The scattering parameter of the potential (e^(−r) + 8e^(−10r))/r in two dimensions, |m| = 1, bounded by its Born series

In the continuum in two dimensions, H = −∇² + g v(r) (ħ = 1, mass ½), with v(r) = (e^(−r) + 8e^(−10r))/r. At zero energy and |m| = 1 the radial function R approaches r − a/r. How tightly do N Born terms confine a at g = −2.7 and g = 40, and what changes with |m| = 2?

Bounds are rounded outwards (lower ones down, upper ones up), as is the limit on the eigenvalues x, but coefficients in formulas go to the nearest. Percentages, except shares of μ, come from the printed numbers.

In the Born series a = m₀g − m₁g² + m₂g³ − …, each order inserts v and the zero-energy Green function min(r, s)/(2 max(r, s)) once more. Piecewise Taylor polynomials enclose these nested integrals in 0.4 s:

m₀ = ∫ r³ v dr/2 = 1.008
m₁ ≈ 0.1324116, m₂ ≈ 0.02694102, m₃ ≈ 0.006395203, m₄ ≈ 0.001640044, m₅ ≈ 0.0004395775, m₆ ≈ 0.0001209594

These are moments of a positive measure μ on the eigenvalues x of the Birman–Schwinger kernel K = √v (−∇²)⁻¹ √v, and a = ∫ g dμ/(1 + gx). Here Tr K = 0.9 and Tr K³ ≈ 0.029674, which exceeds each x³, so 0 < x < 1/3.2. For g > −3.2, Jensen's inequality for dμ shows that 1.00800g/(1 + 0.131361g) is below a for repulsion and above it for attraction. For x dμ it gives a ≤ 1.00800g − 0.132412g²/(1 + 0.203464g). For (1 − 3.2x)dμ, whose mean is (m₁ − 3.2m₂)/(m₀ − 3.2m₁) ≈ 0.0790718, it gives a ≥ 0.782204g/(1 + 0.0790718g) + 0.225796g/(1 + 5g/16). With m₀m₂ − m₁² ≈ 0.0096237, m₀m₃ − m₁m₂ ≈ 0.0028791 and m₁m₃ − m₂² ≈ 0.00012098, the two-point Gauss rule sharpens the first formula to (1.00800g + 0.169145g²)/(1 + 0.299163g + 0.0125711g²). Decimals are shown rounded, while these formulas, the Born sums and the bounds use unrounded ones. The tables use such rules for N moments, fixing nodes at the ends of the range as needed (Radau, Lobatto), and gaps are relative to a as found by direct integration.

At g = −2.7 the sector has no bound state, since 2.7 < 3.2:
N | Born sum | lower | upper | gap
1 | −2.722 | −17.5 | −2.72 | 269%
2 | −3.687 | −8.90 | −4.21 | 85%
3 | −4.217 | −6.59 | −4.86 | 31%
4 | −4.557 | −5.98 | −5.24 | 13%
5 | −4.792 | −5.73 | −5.411 | 5.8%
6 | −4.963 | −5.62 | −5.483 | 2.5%
7 | −5.089 | −5.544 | −5.4984 | 0.83%
Direct integration (uncertified) gives −5.5012, so the four-term sum misses by 17% and the Gauss rule by 4.7%.

At g = 40 the series diverges, its radius being below m₀/m₁ ≈ 7.613:
N | Born sum | lower | upper | gap
1 | 40.32 | 2.9 | 40.4 | 335%
2 | −171.5 | 6.4 | 24.7 | 164%
3 | 1553 | 8.1 | 17.2 | 81%
4 | −14820 | 9.3 | 14.3 | 45%
5 | 153100 | 10.1 | 12.9 | 25%
6 | −1647000 | 10.65 | 12.2 | 14%
7 | 1.817×10⁷ | 10.79 | 11.52 | 6.5%
Direct integration (uncertified) gives 11.19, so the upper bound has 62% of the slack at N = 4.

With |m| = 2, R approaches r² − a/r²:
m₀ = ∫ r⁵ v dr/4 = 6.00048
m₁ ≈ 0.09391992, m₂ ≈ 0.003696769, m₃ ≈ 0.0001974108
Now Tr K = 9/20 = 0.45 and Tr K³ ≈ 0.0010174, so 0 < x < 1/9.9. For g > −9.9, 5.70967g/(1 + 0.0113046g) + 0.290806g/(1 + 10g/99) ≤ a ≤ 6.00048g − 0.0939199g²/(1 + 0.0393609g). At g = −2.7 that is −16.9811 ≤ a ≤ −16.9673, around the integrated −16.97135, a gap of 0.081% instead of 31%. The Gauss rule (6.00048g + 0.282129g²)/(1 + 0.0626699g + 0.000364834g²) gives a ≤ −16.97109. Numerically, the largest x is 1/12.16 instead of 1/3.494, and its share of μ 1.4% instead of 21%.